The Hartree–Fock weight in 1,4-difluorobenzene, from energy moments

1,4-Difluorobenzene, C₆H₄F₂, has the SMILES Fc1ccc(F)cc1, whose order numbers its heavy atoms. It is held planar, with these (y, z) in Å and their images under y → −y and z → −z: F1 (0, −2.72), C2 (0, −1.37), C3 (1.22, −0.70). Hydrogens lie on the outer bisectors, with C–H = 1.09 Å. Ĥ is the Coulomb Hamiltonian of 10 π electrons (48 more are frozen) in 8 orbitals: π₁² π₂² π₃² π₄² π₅² of Hartree–Fock (RHF) in cc-pVDZ, and the 3 virtual π combinations closest to the STO-3G space. Its rounded integrals define a finite-basis problem, not the continuum one. Energies are in mEh, with totals counted from E(RHF) = −428.431 Eh. The Fock levels are π₁ −696 (41% each on F1 and F6), π₂ −691 (44% each on F1 and F6), π₃ −514, π₄ −366, π₅ −342 (27% each on C2 and C5), π₆ 206, π₇ 218 (32% each on C2 and C5) and π₈ 438 (17% each on C2 and C5). Percentages are uncertified weights of orbitals on atoms and, below, of vectors in excitations i → a of the RHF determinant (only the largest are listed).

ψ is the lowest of 320 ¹Ag states (in D₂h), with energy E₀. Bound w = |⟨Φ|ψ⟩|², for the RHF determinant Φ, from its Lanczos coefficients a_k (diagonal) and b_k, which encode its energy moments, and a sharp floor under the second level. Bounds are rounded outwards. Widths are taken from the printed bounds; other table entries, intermediate steps and diagnostics use unrounded values.

As exceptions, (V/D)², the share of the variance and the share of the slack come from the printed numbers.

The second ¹Ag level (29% π₃ → π₇), rounded down, is β = 306. A verified Cholesky factorization of Ĥ − β plus a rank-one term proves that only ψ lies below it (this step needs the whole matrix, and is not timed below). So w is Φ's whole weight below 306. These are the heaviest excitations in ψ, each with the norm V and mean energy D of its part of ĤΦ, and the first-order weight (V/D)² (all uncertified):
excitation | coupling V | energy D | (V/D)² | weight in ψ
π₄ π₅ → π₆ π₇ | 99 | 754 | 0.017 | 0.025
π₄² → π₆² | 80 | 657 | 0.015 | 0.017
π₅² → π₇² | 75 | 638 | 0.014 | 0.016
π₃ π₄ → π₆ π₈ | 80 | 1184 | 0.0046 | 0.011
π₃ π₅ → π₇ π₈ | 75 | 1173 | 0.0041 | 0.010

Their V² make up 64% of the variance, b₁² = 230.35². With a₁ = 0, Cantelli's inequality gives w ≥ 306²/(306² + 230.35²) ≈ 0.638. Next, a₂ = 872.06, so the Ritz values are 436.03 ∓ √(436.03² + 230.35²) = −57.11 and 929.17. As E₀ is below the first, averaging (Ĥ − 929.17)² in Φ gives w ≤ (230.35² + 929.17²)/986.28² ≈ 0.943 (Gauss). For the other side, the pivots of the Lanczos matrix minus β start from d₁ = −306, with d₂ = 872.06 − 306 + 230.35²/306 = 739.5. Closing the chain with a* = β + b₂²/d₂ = 306 + 428.31²/739.5 = 554.1 makes β an eigenvalue, with the levels −80.1, 306 and 1200.2 (Gauss–Radau) and the lowest eigenvector (1, −0.3475, 0.2347). No spectrum with these moments has less weight below β (Chebyshev–Markov–Stieltjes), so w ≥ 1/(1 + 0.3475² + 0.2347²) ≈ 0.850.

Repeating this for 7 steps (0.4 ms to find a_k and b_k), the lowest levels also enclose E₀ (Lehmann, Ritz). The last column uses the uncertified w = 0.90609:
k | a_k | b_k | d_k | a* | E₀ ≥ | E₀ ≤ | w ≥ | w ≤ | width/(1 − w)
1 | 0 | 230 | −306 | 133 | −173.5 | 0 | 0.638 | 1 | 3.9
2 | 872 | 428 | 739 | 554 | −80.1 | −57.1 | 0.850 | 0.943 | 0.99
3 | 1353 | 704 | 799 | 926 | −71.2 | −65.6 | 0.888 | 0.919 | 0.33
4 | 1875 | 776 | 949 | 940 | −69.2 | −67.8 | 0.8997 | 0.9092 | 0.10
5 | 2327 | 1017 | 1387 | 1052 | −68.59 | −68.22 | 0.9038 | 0.9069 | 0.033
6 | 2965 | 1065 | 1913 | 898 | −68.387 | −68.312 | 0.90552 | 0.90623 | 0.0076
7 | 3191 | 1241 | 2292 | 978 | −68.342 | −68.325 | 0.90596 | 0.90613 | 0.0018

At k = 3, 58% of the slack is in the lower bound, whose spectrum puts 0.068 at 306. The true second level has 3.6×10⁻⁷, and the heaviest excited levels have 0.017 at 454 (36% π₃ → π₇), 0.040 at 477 (24% π₄ π₅ → π₆ π₇) and 0.0061 at 937 (22% π₃² → π₇²), uncertified. Lowering β to 119 or 7 would leave w ≥ 0.823 or 0.558. Knowing E₀ = −68.33 would give Eckart's w ≥ 306/374.33 ≈ 0.817, and Gordon's w ≤ 1/(1 + (68.33/230.35)²) ≈ 0.920, and then [0.894, 0.909] at k = 2, [0.9030, 0.9065] at k = 3 and [0.90536, 0.90615] at k = 4.